²¹⁸Pb in the g9/2–i11/2–j15/2 shell model with a contact force

²¹⁸Pb is modelled as ten neutrons outside an inert ²⁰⁸Pb core, in the finite basis of the orbits 1g9/2, 0i11/2 and 0j15/2 at ε = 0, 0.8 and 1.4 MeV. They interact only through the contact force −C b³ δ(r₁ − r₂), for oscillator orbitals of length b, with C = 50 MeV. Bound the ground-state energy E, the lowest of 1.7×10⁷ levels.

Bounds are rounded outwards (lower ones down, upper ones up). Gaps come from the printed numbers.

Diagonal elements of the interaction V, in MeV:
g9/2–g9/2, J = 0, 2, 4, 6, 8: −1.72, −0.42, −0.22, −0.13, −0.07
g9/2–i11/2, J = 1…10: 0, −0.02, 0, −0.05, 0, −0.08, 0, −0.14, 0, −0.32
g9/2–j15/2, J = 3…12: −0.67, 0, −0.28, 0, −0.17, 0, −0.11, 0, −0.06, 0
i11/2–i11/2, J = 0, 2, 4, 6, 8, 10: −2.01, −0.49, −0.26, −0.17, −0.11, −0.06
i11/2–j15/2, J = 2…13: 0, −0.04, 0, −0.08, 0, −0.12, 0, −0.17, 0, −0.27, 0, −0.61
j15/2–j15/2, J = 0, 2, 4, 6, 8, 10, 12, 14: −2.34, −0.58, −0.32, −0.21, −0.15, −0.11, −0.07, −0.04
Between J = 0 pairs in g9/2, i11/2, j15/2, V ≈ [−1.72, −0.98, −1.09; −0.98, −2.01, −2.09; −1.09, −2.09, −2.34].

Average over all determinants of (g9/2)¹⁰. Pair counts times means of the unrounded V are 45·(−0.1906) for g9/2–g9/2. With Σε = 0, this centroid gives E ≤ −8.57.

H is the sum over 45 pairs of V + (ε₁ + ε₂)/9, whose lowest eigenvalues are at least −4.731 (J = 0⁺), −1.022 (J = 2⁺), −1.011 (J = 0⁺) and −0.532 (J = 3⁻). So E ≥ 45·(−4.731) ≥ −212.90. By Yang's bound one pair state holds at most 10·30/(2·38) = 75/19 pairs, so filling the multiplets gives E ≥ (75/19)·(−4.731) + (375/19)·(−1.022) + (75/19)·(−1.011) + (330/19)·(−0.532) ≥ −52.08.

Minimizing ⟨H⟩ over two-body density matrices that obey necessary conditions gives a lower bound. Coupled to good angular momentum, the matrix has 91 entries. D, Q and G require ⟨O†O⟩ ≥ 0 for O = aa, a†a† and a†a, and T1 and T2 require ⟨O†O + OO†⟩ ≥ 0 for a†a†a† and a†a†a, in blocks labelled by the rank and parity of O. Where a row's optimum clearly violates a block not yet imposed, one is named.
conditions | blocks, largest size | E ≥ | gap | violated eigenvalue | time
D | 25, 4 | −212.876 | 2418% | G(1⁺): −2.6 | 30 ms
DQ | 50, 4 | −212.876 | 2418% | G(1⁺): −2.6 | 80 ms
DG | 53, 5 | −16.730 | 0.55% | T2(5/2⁺): −0.19 | 0.1 s
DQG | 78, 5 | −16.730 | 0.55% | T2(5/2⁺): −0.17 | 0.2 s
+T1 | 117, 24 | −16.730 | 0.55% | T2(5/2⁺): −0.18 | 0.9 s
+T2 | 160, 73 | −16.689 | 0.049% | – | 7 s
From above, Hartree–Fock (0.2 s) gives −8.578 and seniority 0 (21 states, 20 ms) gives −16.685. So −16.689 ≤ E ≤ −16.685 MeV, with the lower bound from the +T2 row, whose own certificate isn't printed. Gaps to that upper bound are shares of 8.115 MeV, the trial state's gain below the centroid, and include that state's own error.

In the trial state, the DQG certificate's squares make up its gap of 0.045 MeV (D 67%, G 33%). Of its 28 G blocks, these matter most. Listed, from unrounded values, are the lowest eigenvalue at the DQ optimum, the MeV lost if the block is dropped, its squares' value in the trial state, and the main transitions in its leading square.
block | eigenvalue | loss | value | transitions
(1⁺) | −2.56 | 2.3 | <0.001 | 74% j15/2→j15/2, 20% g9/2→g9/2
(7⁺) | −2.56 | 0.26 | <0.001 | 58% j15/2→j15/2, 41% g9/2→g9/2
(5⁺) | −2.56 | 0.062 | <0.001 | 81% j15/2→j15/2, 17% g9/2→g9/2
(3⁻) | −2.33 | 0.013 | 0.004 | 54% j15/2→g9/2, 23% g9/2→j15/2, 14% j15/2→i11/2
(3⁺) | −2.56 | 0.010 | <0.001 | 49% j15/2→j15/2, 39% g9/2→g9/2, 6% i11/2→i11/2
(9⁺) | −2.56 | 0.0076 | <0.001 | 56% j15/2→j15/2, 19% g9/2→g9/2, 15% i11/2→g9/2
(2⁻) | −2.33 | 0.0070 | 0.001 | 62% j15/2→i11/2, 38% i11/2→j15/2

The orbits' occupations (uncertified), and the number of pairs in the fullest J = 0 state, with I the total spin:
optimum | g9/2 | i11/2 | j15/2 | pairs | ⟨I²⟩
DQ | 1.90 | 3.83 | 4.27 | 45.00 | −3649.1
DQG | 3.99 | 3.32 | 2.68 | 3.81 | 0.0
+T1 | 3.99 | 3.32 | 2.68 | 3.81 | 0.0
+T2 | 3.91 | 3.34 | 2.75 | 3.83 | 0.006
Hartree–Fock | 10.00 | 0 | 0 | 1.00 | 0
seniority 0 | 3.89 | 3.34 | 2.76 | 3.83 | 0

With ⟨H⟩ ≤ −16.68 added, the last rung proves that the lowest state has, on average, 3.71 to 4.11 nucleons in g9/2, 3.17 to 3.51 in i11/2 and 2.60 to 2.91 in j15/2. So g9/2 holds at least 5.89 fewer than the 10 of simple filling.